⁵⁹Cu in the p3/2–f5/2–p1/2 shell model with a surface delta force

⁵⁹Cu is modelled as one proton and two neutrons outside an inert ⁵⁶Ni core, in the finite basis of the orbits 1p3/2, 0f5/2 and 1p1/2 at ε = 0, 0.8 and 1.1 MeV. They interact only through the surface delta force −4πA δ(Ω₁₂), with all radial integrals set to 1 and A = 0.4 MeV for pairs of isospin 0 and 0.25 MeV for isospin 1. Bound the ground-state energy E, the lowest of 128 levels.

Bounds are rounded outwards (lower ones down, upper ones up). Gaps come from the printed numbers, and each set of other percentages is rounded to sum to 100%, counting any unlisted rest.

Diagonal elements of the interaction V, in MeV:
p3/2–p3/2, J = 0…3: −0.50, −0.48, −0.10, −0.48
p3/2–f5/2, J = 1…4: −1.44, −0.57, −0.30, −0.57 (T = 0) and 0, −0.09, 0, −0.29 (T = 1)
p3/2–p1/2, J = 1, 2: −0.80, −0.48 (T = 0) and 0, −0.20 (T = 1)
f5/2–f5/2, J = 0…5: −0.75, −0.65, −0.17, −0.37, −0.07, −0.57
f5/2–p1/2, J = 2, 3: −0.32, −0.80 (T = 0) and −0.30, 0 (T = 1)
p1/2–p1/2, J = 0, 1: −0.25, −0.40
Between J = 0 pairs in p3/2, f5/2, p1/2, V ≈ [−0.50, −0.61, −0.35; −0.61, −0.75, −0.43; −0.35, −0.43, −0.25].

Average over all determinants of protons (p3/2)¹, neutrons (p3/2)². Pair counts times means of the unrounded V, isospin 0 then 1, are 1.25·(−0.480) + 1.75·(−0.167) for p3/2–p3/2. With Σε = 0, this centroid gives E ≤ −0.89.

H is the sum over 3 pairs of V + (ε₁ + ε₂)/2, whose lowest eigenvalues, with their (J, T), are at least −1.856 (1, 0), −1.048 (0, 1), −1.000 (1, 0) and −0.820 (2, 0). So E ≥ 3·(−1.856) ≥ −5.57.

Minimizing ⟨H⟩ over two-body density matrices that obey necessary conditions gives a lower bound. Coupled to good angular momentum, the matrix has 63 entries, with ⟨T²⟩ ≥ 3/4. D, Q and G require ⟨O†O⟩ ≥ 0 for O = aa, a†a† and a†a, and T1 and T2 require ⟨O†O + OO†⟩ ≥ 0 for a†a†a† and a†a†a, in blocks labelled by the rank and isospin of O. Where a row's optimum clearly violates a block not yet imposed, one is named.
conditions | blocks, largest size | E ≥ | gap | violated eigenvalue | time
D | 10, 5 | −4.36 | 122% | G(1, 0): −0.15 | 40 ms
DQ | 20, 5 | −4.36 | 122% | G(1, 0): −0.15 | 60 ms
DG | 22, 8 | −3.16 | 46% | T2(5/2, 1/2): −0.012 | 90 ms
DQG | 32, 8 | −3.16 | 46% | T2(5/2, 1/2): −0.012 | 0.1 s
+T1 | 45, 22 | −3.16 | 46% | T2(5/2, 1/2): −0.012 | 0.2 s
+T2 | 60, 66 | −3.09 | 41% | – | 2 s
From above, Hartree–Fock (0.2 s) gives −1.65 and diagonalization (128 states, 30 ms) gives −2.45. So −3.09 ≤ E ≤ −2.45 MeV, with the lower bound from the +T2 row, whose own certificate isn't printed. Gaps to that upper bound are shares of 1.56 MeV, the trial state's gain below the centroid.

In the trial state, the DQG certificate's squares make up its gap of 0.71 MeV (G 75%, D 25%). Of its 12 G blocks, these matter most. Listed, from unrounded values, are the lowest eigenvalue at the DQ optimum, the MeV lost if the block is dropped, its squares' value in the trial state, and the main transitions in its leading square.
block | eigenvalue | loss | value | transitions
(1, 0) | −0.15 | 0.37 | 0.32 | 41% p3/2→p3/2, 37% f5/2→f5/2, 17% f5/2→p3/2
(3, 0) | −0.13 | 0.035 | 0.12 | 38% f5/2→p3/2, 37% f5/2→f5/2, 14% p3/2→p3/2
(2, 0) | −0.09 | 0.028 | 0.08 | 31% f5/2→p1/2, 30% p1/2→p3/2, 29% p1/2→f5/2

The orbits' occupations (uncertified), and the number of pairs in the fullest J = 0 isotriplet, with I the total spin:
optimum | p3/2 | f5/2 | p1/2 | pairs | ⟨I²⟩
DQ | 1.55 | 1.18 | 0.27 | 1.50 | −13.3
DQG | 1.36 | 1.31 | 0.33 | 0.30 | 2.0
+T1 | 1.36 | 1.31 | 0.33 | 0.30 | 2.0
+T2 | 1.42 | 1.27 | 0.32 | 0.40 | 2.0
Hartree–Fock | 1.95 | 0.69 | 0.37 | 0.37 | 12.7
diagonalization | 1.89 | 0.85 | 0.27 | 0.73 | 3.8

With ⟨H⟩ ≤ −2.45 added, the last rung proves that the lowest state has, on average, 0.63 to 2.66 nucleons in p3/2, 0.18 to 2.06 in f5/2 and 0.00 to 1.12 in p1/2. So p3/2 holds at least 0.34 fewer than the 3 of simple filling.